Five particles with anharmonic springs in one dimension: the lowest level of each permutation symmetry

Five particles of equal mass move in the one-dimensional continuum at zero total momentum, with H = Σpᵢ²/2m + Σv(rᵢⱼ) over 10 pairs and v(r) = r² + r⁴. Units are ħ = m = 1. Functions of their positions are sorted by Young diagrams, from the symmetric [5] to the antisymmetric [1,1,1,1,1]. Bound the bottom E of the spectrum for each diagram. Which orderings follow?

Bounds and ranges are rounded outwards (lower ends down, upper ends up). Gaps come from the printed numbers.

Pairs. At zero total momentum H is the sum over pairs of ap² + v with a = 2/5 (Hall–Post), so an even pair is above that operator's lowest even level, and an odd pair above its lowest odd one. These are at least 0.813 and 2.676. On average, even pairs outnumber odd ones by the diagram's content, Σ(column − row).
Stars. H is also half the sum, over each choice of a central particle, of the others moving independently around it in ap² + v with a = 1/4 (Lévy-Leblond). They must fill its levels as if each column of the diagram were one kind of fermion. Let Fₙ be the sum of the lowest n, and F′ₙ the same for particles that must vanish at the centre, which see each odd level twice. A column of length n then contributes [(5 − n)Fₙ + nF′ₙ₋₁]/2. The lowest states are at or above 0.620, 2.025, 3.698, 5.557 and 7.568.
diagram | content | even, odd pairs | pairs: E ≥ | star sum | stars: E ≥
[5] | 10 | 10, 0 | 8.13 | 10 F₁ | 6.20
[4,1] | 5 | 7.5, 2.5 | 12.78 | 1.5 F₂ + F′₁ + 6 F₁ | 9.71
[3,2] | 2 | 6, 4 | 15.58 | 3 F₂ + 2 F′₁ + 2 F₁ | 13.22
[3,1,1] | 0 | 5, 5 | 17.44 | F₃ + 1.5 F′₂ + 4 F₁ | 14.89
[2,2,1] | −2 | 4, 6 | 19.30 | F₃ + 1.5 F′₂ + 1.5 F₂ + F′₁ | 18.41
[2,1,1,1] | −5 | 2.5, 7.5 | 22.10 | 0.5 F₄ + 2 F′₃ + 2 F₁ | 26.40
[1,1,1,1,1] | −10 | 0, 10 | 26.76 | 2.5 F′₄ | 37.91
Stars beat pairs for [2,1,1,1] and [1,1,1,1,1].

Upper bounds come from one determinant for each column, a product that has exactly that symmetry because the columns fill nested sets of oscillator orbitals, the lowest being exp(−r²/2s). With Q quanta, their internal kinetic energy is (Q + 2)/2s, and their potential energy is a sum of Talmi integrals Iₖ, the means of v in the densities r²ᵏ exp(−r²/2s). As v is convex in r², any tangent α + λr² lies below it, and that solvable problem bounds E from the same side (envelope theory). The gap to the best lower bound is relative to the trial state's kinetic energy.
diagram | Q | ⟨V⟩ | s | E ≤ | envelope: E ≥ | gap
[5] | 0 | 10I₀ | 0.21 | 8.19 | 7.12 | 1.3%
[4,1] | 1 | (15/2)I₀ + (5/2)I₁ | 0.197 | 12.90 | 11.14 | 1.6%
[3,2] | 2 | (23/4)I₀ + (7/2)I₁ + (3/4)I₂ | 0.189 | 17.80 | 15.41 | 21%
[3,1,1] | 3 | (19/4)I₀ + (39/8)I₁ − (3/2)I₂ + (15/8)I₃ | 0.178 | 23.35 | 19.88 | 25%
[2,2,1] | 4 | (57/16)I₀ + (91/16)I₁ − (33/16)I₂ + (45/16)I₃ | 0.173 | 28.55 | 24.55 | 23%
[2,1,1,1] | 6 | (35/16)I₀ + (535/64)I₁ − (75/8)I₂ + (475/32)I₃ − (175/16)I₄ + (315/64)I₅ | 0.16 | 40.62 | 34.39 | 25%
[1,1,1,1,1] | 10 | a sum up to I₇ | 0.146 | 65.85 | 55.79 | 24%

What follows. The bounds order 21 of the 21 pairs of diagrams, through chains of these steps: [5] is below [4,1]; [4,1] is below [3,2]; [3,2] is below [3,1,1]; [3,1,1] is below [2,2,1]; [2,2,1] is below [2,1,1,1]; [2,1,1,1] is below [1,1,1,1,1]. The step from [5] to [4,1] costs between 4.59 and 4.77.